At which order in the interaction does each density-matrix bound fail? The H₈²⁺ cube at 2 Å, (6e, 8o)

The 8 protons form a cube with the edge 2 Å. H is the Coulomb Hamiltonian of 6 electrons in all 8 orbitals of STO-6G. The orbitals listed are the canonical Hartree–Fock orbitals of this H. This finite model is defined by its integrals in double precision, and its lower bounds say nothing about the continuum.

Orbitals (D2h labels):
1 (ag), 2 (b₂u), 3 (b₃u), 4 (b₁u): σ
5 (ag), 6 (b₂g), 7 (b₃g), 8 (b₁u): σ*

The determinant Φ with occupations |22200000⟩ lies at −2.5030 hartree. E is H's lowest singlet eigenvalue, in millihartree (mEh) from there, and −E will be called the correlation energy. Now let F be Φ's Fock operator and H(λ) = F + λ(H − F), with integrals again in double precision. E(λ) is its lowest singlet eigenvalue minus ⟨Φ|H(λ)|Φ⟩. How do the lower bounds on E(λ)/λ² depend on λ?

Energy bounds are rounded outwards (lower ones down, upper ones up). The gaps and percentages that follow come from the printed numbers.

⟨H⟩ is linear in the one- and two-electron density matrices (the moments), so its minimum under conditions that every state obeys is a lower bound, here certified in interval arithmetic. The minimizing moments are called the optimum. With annihilators a, occupations n = a†a and their total N, ⟨B†B⟩ ≥ 0 for any linear combination B of monomials aa (D), a†a† (Q) or a†a (G). For aaa (T1) or a†aa (T2), the three-electron terms cancel in ⟨B†B + BB†⟩ ≥ 0. The moments are spin-invariant, and obey the sum rules ⟨X(N − 6)⟩ = ⟨XS_z⟩ = 0 for X = 1 or a†a.

The orbital energies are −898, −738, −738, −516, −425, −389, −389, −261 mEh. As λ → 0, E/λ² tends to the MP2 energy. In it, moving electrons i,j → a,b gives −c(x² + y² − xy)/Δ, with the repulsion integrals x = (i,a|j,b) and y = (i,b|j,a), the rise Δ in orbital energies, and c = 1, 2 or 4 orderings of the indices. The largest terms are:
1,2 → 4,7: (1,4|2,7) = −86 and (1,7|2,4) = −58, so −4×(86² + 58² − 86×58)/731 = −31.6
1,3 → 4,6: (1,4|3,6) = −86 and (1,6|3,4) = −58, so −4×(86² + 58² − 86×58)/731 = −31.6
2,2 → 7,7: (2,7|2,7) = 142, so −142²/698 = −28.9
3,3 → 6,6: (3,6|3,6) = 142, so −142²/698 = −28.9
2,2 → 5,5: (2,5|2,5) = 90, so −90²/626 = −12.9
3,3 → 5,5: (3,5|3,5) = 90, so −90²/626 = −12.9
1,2 → 7,8: (1,7|2,8) = 61 and (1,8|2,7) = 50, so −4×(61² + 50² − 61×50)/986 = −12.9
From unrounded integrals, all terms add up to −247.82 (uncertified).

Bounds on E/λ², from above by the numerically exact full-CI state Ψ, with each gap as a share of that correlation energy. Pauli caps each spin orbital at one electron, and – was not solved. At λ = 2, the lowest state is no longer one that resembles Φ.
λ | weight of Φ | upper | D+Pauli | DQ | DG | DQG | DQG+T1 | DQG+T1+T2
1/32 | 0.99965 | −250.93 | −22575 (8897%) | −734 (193%) | −261.47 (4.2%) | −260.33 (3.7%) | −257.47 (2.6%) | –
1/16 | 0.99857 | −254.13 | −11447 (4404%) | −733 (188%) | −265.98 (4.7%) | −264.18 (4.0%) | −261.14 (2.8%) | –
1/8 | 0.9940 | −260.7956 | −5898 (2162%) | −732 (181%) | −276.29 (5.9%) | −273.01 (4.7%) | −269.22 (3.2%) | −260.8219 (0.010%)
1/4 | 0.9732 | −275.1680 | −3160 (1048%) | −733 (166%) | −300.4 (9.2%) | −293.95 (6.8%) | −287.31 (4.4%) | −275.3514 (0.067%)
1/2 | 0.8715 | −307.384 | −1868 (508%) | −754 (145%) | −355.9 (16%) | −345.7 (12%) | −330.2 (7.4%) | −309.132 (0.57%)
1 | 0.369 | −372.6 | −1258 (238%) | −1084 (191%) | −449.3 (21%) | −444.2 (19%) | −428.5 (15%) | −400.0 (7.4%)
2 | 0.002 | −435.76 | −864 (98%) | −856 (96%) | −469.4 (7.7%) | −469.3 (7.7%) | −466.1 (7.0%) | −453.68 (4.1%)
−1/2 | 0.9399 | −208.340 | −2902 (1293%) | −1047 (403%) | −230.9 (11%) | −228.7 (9.8%) | −224.86 (7.9%) | −208.950 (0.29%)
−1 | 0.821 | −182.41 | −1798 (886%) | −1390 (662%) | −216.5 (19%) | −216.1 (18%) | −210.3 (15%) | −185.47 (1.7%)
seconds at λ = 1 | – | – | 0.03 | 0.03 | 0.04 | 0.06 | 0.1 | 0.4

If a gap in E goes as λᵖ, then doubling λ multiplies the gap in E/λ² by 2ᵖ⁻².
conditions | λ | p
D+Pauli | 1/32 to 1/16 | 2 + log₂(11192.87/22324.07) = 1.0
DQ | 1/32 to 1/16 | 2 + log₂(478.87/483.07) = 2.0
DG | 1/32 to 1/16 | 2 + log₂(11.85/10.54) = 2.2
DQG | 1/32 to 1/16 | 2 + log₂(10.05/9.40) = 2.1
DQG+T1 | 1/32 to 1/16 | 2 + log₂(7.01/6.54) = 2.1
DQG+T1+T2 | 1/8 to 1/4 | 2 + log₂(0.1834/0.0263) = 4.8
To judge by these couplings: D+Pauli fails already at first order; DQ, DG, DQG and DQG+T1 get the second-order (MP2) term wrong; DQG+T1+T2 has an error that falls much faster than λ².

An eigenvalue is the least value of a condition's mean square over B with coefficients of norm 1. These are uncertified, like the moments below (– if above −10⁻⁵).
λ | 1/8 | 1/4 | 1/2 | 1 | 2 | −1/2 | −1
G at the DQ optimum | −0.080 | −0.28 | −0.84 | −1.6 | −1.9 | −0.98 | −1.6
T1 at the DQG optimum | −0.00041 | −0.0032 | −0.019 | −0.082 | −0.14 | −0.011 | −0.037
T2 at the DQG optimum | −0.00076 | −0.0033 | −0.020 | −0.091 | −0.20 | −0.011 | −0.042

At λ = 1/4, the DQ optimum violates G, for example on orbitals 1, 2, 3, 4 [σ] and 6, 7 [σ*]. Take B₁ = a†₄↓a₁↓, B₂ = a†₃↑a₆↑ and B₃ = a†₂↑a₇↑.
rounded mean of | Ψ | DQ
B₁†B₁ = n₁↓(1−n₄↓) = n₁↓ − n₁↓n₄↓ | 0.988 | 0.981
B₂†B₂ = (1−n₃↑)n₆↑ = n₆↑ − n₃↑n₆↑ | 0.005 | 0.016
B₃†B₃ = (1−n₂↑)n₇↑ = n₇↑ − n₂↑n₇↑ | 0.005 | 0.016
B₁†B₂ = a†₁↓a₄↓a†₃↑a₆↑ = a†₁↓a†₃↑a₆↑a₄↓ | 0.032 | 0.137
B₁†B₃ = a†₁↓a₄↓a†₂↑a₇↑ = a†₁↓a†₂↑a₇↑a₄↓ | 0.032 | 0.137
B₂†B₃ = a†₆↑a₃↑a†₂↑a₇↑ = −a†₂↑a†₆↑a₇↑a₃↑ | 0.002 | 0.000
For B = B₁ − 3B₂ − 3B₃, the last column gives ⟨B†B⟩ = 0.981 + 9×0.016 + 9×0.016 − 6×0.137 − 6×0.137 + 18×0.000 = −0.375, against 0.730 in Ψ.

At λ = 1/4, the DQG optimum violates T1, for example on orbitals 2, 3 [σ] and 5 [σ*]. For B = a₅↑a₃↑a₂↑ (braces are anticommutators), {B†, B} = n₂↑n₃↑n₅↑ + (1−n₂↑)(1−n₃↑)(1−n₅↑) = 1 − n₂↑ − n₃↑ − n₅↑ + n₂↑n₃↑ + n₂↑n₅↑ + n₃↑n₅↑ has the rounded mean 0.000 in Ψ, but −0.002 in that optimum.

At λ = 1/4, the DQG optimum violates T2, for example on orbitals 1, 2, 3 [σ]. For B = a†₁↓a₃↑a₂↑, {B†, B} = (1−n₁↓)n₂↑n₃↑ + n₁↓(1−n₂↑)(1−n₃↑) = n₁↓ − n₁↓n₂↑ − n₁↓n₃↑ + n₂↑n₃↑ has the mean 0.0019 in Ψ, but −0.0015 in that optimum.

At λ = 2, the DQ optimum violates G, for example on orbitals 4 [σ] and 7, 8 [σ*]. Take B₁ = a†₇↓a₈↓ and B₂ = a†₄↑a₇↑.
rounded mean of | Ψ | DQ
B₁†B₁ = (1−n₇↓)n₈↓ = n₈↓ − n₇↓n₈↓ | 0.206 | 0.000
B₂†B₂ = (1−n₄↑)n₇↑ = n₇↑ − n₄↑n₇↑ | 0.188 | −0.025
B₁†B₂ = a†₈↓a₇↓a†₄↑a₇↑ = a†₄↑a†₈↓a₇↓a₇↑ | 0.055 | 0.794
The last column's −0.025 for B₂ is already impossible, and the cross term makes it worse. For B = B₁ − B₂, ⟨B†B⟩ = 0.000 − 0.025 − 2×0.794 = −1.613, against 0.284 in Ψ.

The DQ gap is 9.3 times the DG gap with repulsion (λ = 1), and 35 times it with attraction (λ = −1).